A parabolic quantum dot with Rashba coupling in a magnetic field

An electron in the continuum plane has H = ½π² + 1.125r² + ½(σ_xπ_y − σ_yπ_x) + σ_z, with π = p + 2(−y, x) for a field B = 4, Pauli matrices σ and ħ = m = e = 1. Enclose E, the lowest level with J = L_z + σ_z/2 = −1/2.

Bounds, including intermediate ones, are rounded outwards (lower ones down, upper ones up). Relative gaps and percentages come from the printed numbers.

The Fock–Darwin frequencies are Ω = √(2.25 + 4) = 2.5 and Ω ± B/2 = 4.5 and 0.5. With n₊ and n₋ circular quanta, L_z = n₊ − n₋ and the energy is 2.5 + 4.5n₊ + ½n₋ + σ_z. The coupling raises n₊ while turning ↑ to ↓, with the squared element (0.5·4.5)²(n₊ + 1)/2.5 = 2.025(n₊ + 1), and raises n₋ while turning ↓ to ↑, with 0.025(n₋ + 1). The sector is a chain with energies aᵢ and bonds bᵢ from i to i + 1:
i | n₊, n₋, spin | aᵢ | bᵢ²
0 | 0, 0, ↓ | 1.5 | 0.025
1 | 0, 1, ↑ | 4 | 2.025
2 | 1, 1, ↓ | 6.5 | 0.05
3 | 1, 2, ↑ | 9 | 4.05
4 | 2, 2, ↓ | 11.5 | 0.075
5 | 2, 3, ↑ | 14 | 6.075

Read as a gauge field, the coupling costs 0.25, and the diamagnetic inequality gives H ≥ 1.5 − 0.25 − 1 = 0.25. Completing a square on each mode instead leaves 2.5 + 1 − 0.45 for ↑ and 2.5 − 1 − 0.05 for ↓, so H ≥ 1.45.

Cutting the chain gives upper bounds. For lower bounds, Cauchy–Schwarz trades each bond b of the tail for shifts −w and −b²/w of its two sites. If the tail then stays above ε, there are at most as many levels below ε as negative pivots dᵢ = aᵢ − ε − bᵢ²/dᵢ₊₁.

Keep 3 sites, with w alternating between 0.0071 and 0.41 from b₂ on. Site 3 becomes 9 − 0.41 − 0.05/0.0071 ≥ 1.5477464, and site 4 becomes 11.5 − 0.0071 − 4.05/0.41 ≥ 1.6148512. Every two sites these rise by 1.5 and 0.061. At ε = 1.4881361:
  d₂ = 5.0118639 − 0.0071 ≈ 5.004764
  d₁ = 2.5118639 − 2.025/5.004764 ≈ 2.1072494
  d₀ = 0.0118639 − 0.025/2.1072494 ≈ 0.000000093
With no negative pivots, E ≥ 1.4881361. The plain cut at ε = 1.4881394 has
  d₂ = 5.0118606
  d₁ = 2.5118606 − 2.025/5.0118606 ≈ 2.107819035
  d₀ = 0.0118606 − 0.025/2.107819035 ≈ −0.00000000074
With one negative pivot, E ≤ 1.4881394.

Keep 4 sites, with w alternating between 0.41 and 0.0062 from b₃ on. Site 4 becomes 11.5 − 0.0062 − 4.05/0.41 ≥ 1.61575121, and site 5 becomes 14 − 0.41 − 0.075/0.0062 ≥ 1.49322580. Every two sites these rise by 0.061 and 0.97. At ε = 1.48813621:
  d₃ = 7.51186379 − 0.41 ≈ 7.10186
  d₂ = 5.01186379 − 0.05/7.10186 ≈ 5.0048234
  d₁ = 2.51186379 − 2.025/5.0048234 ≈ 2.10725411
  d₀ = 0.01186379 − 0.025/2.10725411 ≈ 0.0000000096
With no negative pivots, E ≥ 1.48813621. The plain cut at ε = 1.48813640 has
  d₃ = 7.5118636
  d₂ = 5.0118636 − 0.05/7.5119 ≈ 5.0052075
  d₁ = 2.5118636 − 2.025/5.0052075 ≈ 2.10728497
  d₀ = 0.0118636 − 0.025/2.10728497 ≈ −0.0000000067
With one negative pivot, E ≤ 1.48813640.

In exact arithmetic, with gaps relative to the oscillator energy 2.5:
sites | first w | lower | upper | relative gap | seconds
1 | 0.012 | 1.487 | 1.501 | 0.0056 | 0.03
2 | 0.41 | 1.4881 | 1.4901 | 8.0e-4 | 0.04
3 | 0.0071 | 1.4881361 | 1.4881394 | 1.3e-6 | 0.04
4 | 0.41 | 1.48813621 | 1.48813640 | 7.6e-8 | 0.04

The eigenstate's weights on sites 0 to 3 are about 0.9939, 0.0056, 4.5e-4 and 4.5e-7 (uncertified). They give ⟨σ_z⟩ ≈ −0.989. Second-order perturbation theory from site 0 gives 1.5 − 0.025/2.5 ≈ 1.49000, which is above the best upper bound by 0.075% of 2.5.

The lowest level at six values of J:
J | without the coupling | lower | upper
3/2 | 8 | 6.87983 | 6.87984
1/2 | 3.5 | 2.85510 | 2.85511
−1/2 | 1.5 | 1.48813 | 1.48814
−3/2 | 2 | 1.97641 | 1.97642
−5/2 | 2.5 | 2.46481 | 2.46482
−7/2 | 3 | 2.95335 | 2.95336
Of these, J = −1/2 is the lowest. Any other J has n₊ ≥ 2 or n₋ ≥ 4, so its quanta carry at least 2. Completing squares with a share 0.2 of that energy absorbs the coupling, and leaves at least 2.5 + 0.8·2 + min(1 − 0.45/0.2, −1 − 0.05/0.2) ≥ 2.850, so J = −1/2 is the ground state.